Building the Kantorovich potential of four electrons on 10 sites of a triangular lattice

A finite lattice model has four electrons, at most one per site. Along two unit vectors at 60°, the sites are A (1,0), B (2,0), C (4,0), D (0,1), E (1,1), F (2,1), G (3,1), H (0,2), J (1,2), K (1,3):

   A B   C
  D E F G
   H J
      K

The Coulomb pair energy 60/r is rounded to w = 60, 35, 30, 23, 20, 17, 17 at squared distances r² = 1, 3, 4, 7, 9, 12, 13. The mean occupations are ρ = A 0.3, B 0.5, C 0.2, D 0.3, E 0.6, F 0.6, G 0.3, H 0.4, J 0.5, K 0.3. A plan is a mixture of configurations (lists of occupied sites) with these means, and V is the least mean repulsion of any plan. No quantum state with these occupations has less.

The pair energies are
   B  C  D  E  F  G  H  J  K
A 60 20 60 60 35 23 35 30 20
B    30 35 60 60 35 30 35 23
C       17 23 35 60 17 23 20
D          60 30 20 60 35 23
E             60 30 60 60 30
F                60 35 60 35
G                   23 35 30
H                      60 35
J                         60

Given any potential u on the sites, call a configuration's repulsion minus its sum of u its net energy. If c is the lowest of the 210 net energies, averaging gives V ≥ c + Σ u_i ρ_i. Start from the Hartree potential Σ_{j≠i} w_ij ρ_j, rounded: u = A 151, B 153, C 103, D 147, E 179, F 165, G 132, H 151, J 166, K 120. The lowest is BDGJ, with c = 195 − 153 − 147 − 132 − 166 = −403, so V ≥ −403 + 611.9 = 208.9.

If every lowest configuration has at most k electrons in a set S, but ρ(S) > k, raising u on S by δ gains δ(ρ(S) − k), until a fuller configuration ties. Each step scans many sets for an S with a large gain. It lists the configurations that are lowest, then one that ties with them soonest and its present net energy. A site written twice counts double, and is raised by 2δ.
1. S = BEF has ρ = 1.7 but gets 1 from BDGJ. BDFK has 2 there, at 206 − 153 − 147 − 165 − 120 = −379, so δ = 24. Now u = (151, 177, 103, 147, 203, 189, 132, 151, 166, 120), c = −427, V ≥ 225.7.
2. S = CHJK has ρ = 1.4 but gets 1 from BDFK, BDGJ. BFHK has 2 there, at 218 − 177 − 189 − 151 − 120 = −419, so δ = 8. Now u = (151, 177, 111, 147, 203, 189, 132, 159, 174, 128), c = −435, V ≥ 228.9.
3. S = AEFG has ρ = 1.8 but gets 1 from BDFK, BDGJ, BFHK. ACFH has 2 there, at 177 − 151 − 111 − 189 − 159 = −433, so δ = 2. Now u = (153, 177, 111, 147, 205, 191, 134, 159, 174, 128), c = −437, V ≥ 230.5.
4. S = ADEHJ has ρ = 2.1 but gets at most 2 from ACFH, AEFK, BDFK, BDGJ, BEGH, BFHK. AEGJ has 3 there, at 238 − 153 − 205 − 134 − 174 = −428, so δ = 9. Now u = (162, 177, 111, 156, 214, 191, 134, 168, 183, 128), c = −455, V ≥ 231.4.
5. S = ABDEFHJ has ρ = 3.2 but gets 3 from ACFH, AEFK, AEGJ, BDGJ, BEGH. BDFJ has 4 there, at 255 − 177 − 156 − 191 − 183 = −452, so δ = 3. Now u = (165, 180, 111, 159, 217, 194, 134, 171, 186, 128), c = −464, V ≥ 232.
6. S = DEHJK has ρ = 2.1 but gets at most 2 from ACFH, AEFK, AEGJ, BDFJ, BDGJ, BEGH. DEFK has 3 there, at 238 − 159 − 217 − 194 − 128 = −460, so δ = 4. Now u = (165, 180, 111, 163, 221, 194, 134, 175, 190, 132), c = −472, V ≥ 232.4.
7. S = CHJK has ρ = 1.4 but gets 1 from AEFK, AEGJ, BDFJ, BDGJ, BEGH, DEFK. ACEJ has 2 there, at 216 − 165 − 111 − 221 − 190 = −471, so δ = 1. Now u = (165, 180, 112, 163, 221, 194, 134, 176, 191, 133), c = −473, V ≥ 232.8.
8. S = BCEFFGGHJJKK has ρ = 5.1 but gets at most 5 from ACEJ, AEFK, AEGJ, AFHK, BCEJ, BDFJ, BDGJ, BEGH, CEFH, DEFK. BEGJ has 6 there, at 255 − 180 − 221 − 134 − 191 = −471, so δ = 2. Now u = (165, 182, 114, 163, 223, 198, 138, 178, 195, 137), c = −483, V ≥ 233.

The lowest configurations can now be mixed into ρ, and such a plan attains the bound:
probability | configuration | repulsion | sum of u
0.2 | AFHK | 35 + 35 + 20 + 35 + 35 + 35 = 195 | 678
0.2 | BDFJ | 35 + 60 + 35 + 30 + 35 + 60 = 255 | 738
0.1 | AEGJ | 60 + 23 + 30 + 30 + 60 + 35 = 238 | 721
0.1 | BCEJ | 30 + 60 + 35 + 23 + 23 + 60 = 231 | 714
0.1 | BEGH | 60 + 35 + 30 + 30 + 60 + 23 = 238 | 721
0.1 | BEGJ | 60 + 35 + 35 + 30 + 60 + 35 = 255 | 738
0.1 | CEFH | 23 + 35 + 17 + 60 + 60 + 35 = 230 | 713
0.1 | DEFK | 60 + 30 + 23 + 60 + 30 + 35 = 238 | 721
Hence V = 0.2·195 + 0.2·255 + 0.1·238 + 0.1·231 + 0.1·238 + 0.1·255 + 0.1·230 + 0.1·238 = 233, which is 73.14 below the mean field, Σ_{i<j} w_ij ρ_i ρ_j = 306.14. Relative to that 73.14, the gap was 33% initially, 5.6% after step 2, 2.2% after step 4, 0.82% after step 6 and 0.27% after step 7.

Since c doesn't depend on ρ, the same u is a tangent bound for every other density:
charge moved | tangent bound | exact | an optimal plan
0.1 from C to J | 233 + 0.1·81 = 241.1 | 241.4 | 0.2 BDFJ + 0.2 BEGJ + 0.1 AEGJ + 0.1 AFHJ + 0.1 AFHK + 0.1 BEHK + 0.1 CEFH + 0.1 DEFK
0.2 from D to F | 233 + 0.2·35 = 240 | 244.4 | 0.2 AEFK + 0.2 BEGJ + 0.1 ACFJ + 0.1 BDFJ + 0.1 BFHJ + 0.1 BFHK + 0.1 CEFH + 0.1 EFGH
0.2 from F to C | 233 − 0.2·84 = 216.2 | 216.4 | 0.2 AFHK + 0.2 BCEJ + 0.2 BDGJ + 0.1 ACEJ + 0.1 BEGH + 0.1 CEFH + 0.1 DEFK
0.3 from A to E | 233 + 0.3·58 = 250.4 | 251.3 | 0.3 BEGJ + 0.2 CEFH + 0.2 EFHK + 0.1 BDEJ + 0.1 BDFJ + 0.1 DEFK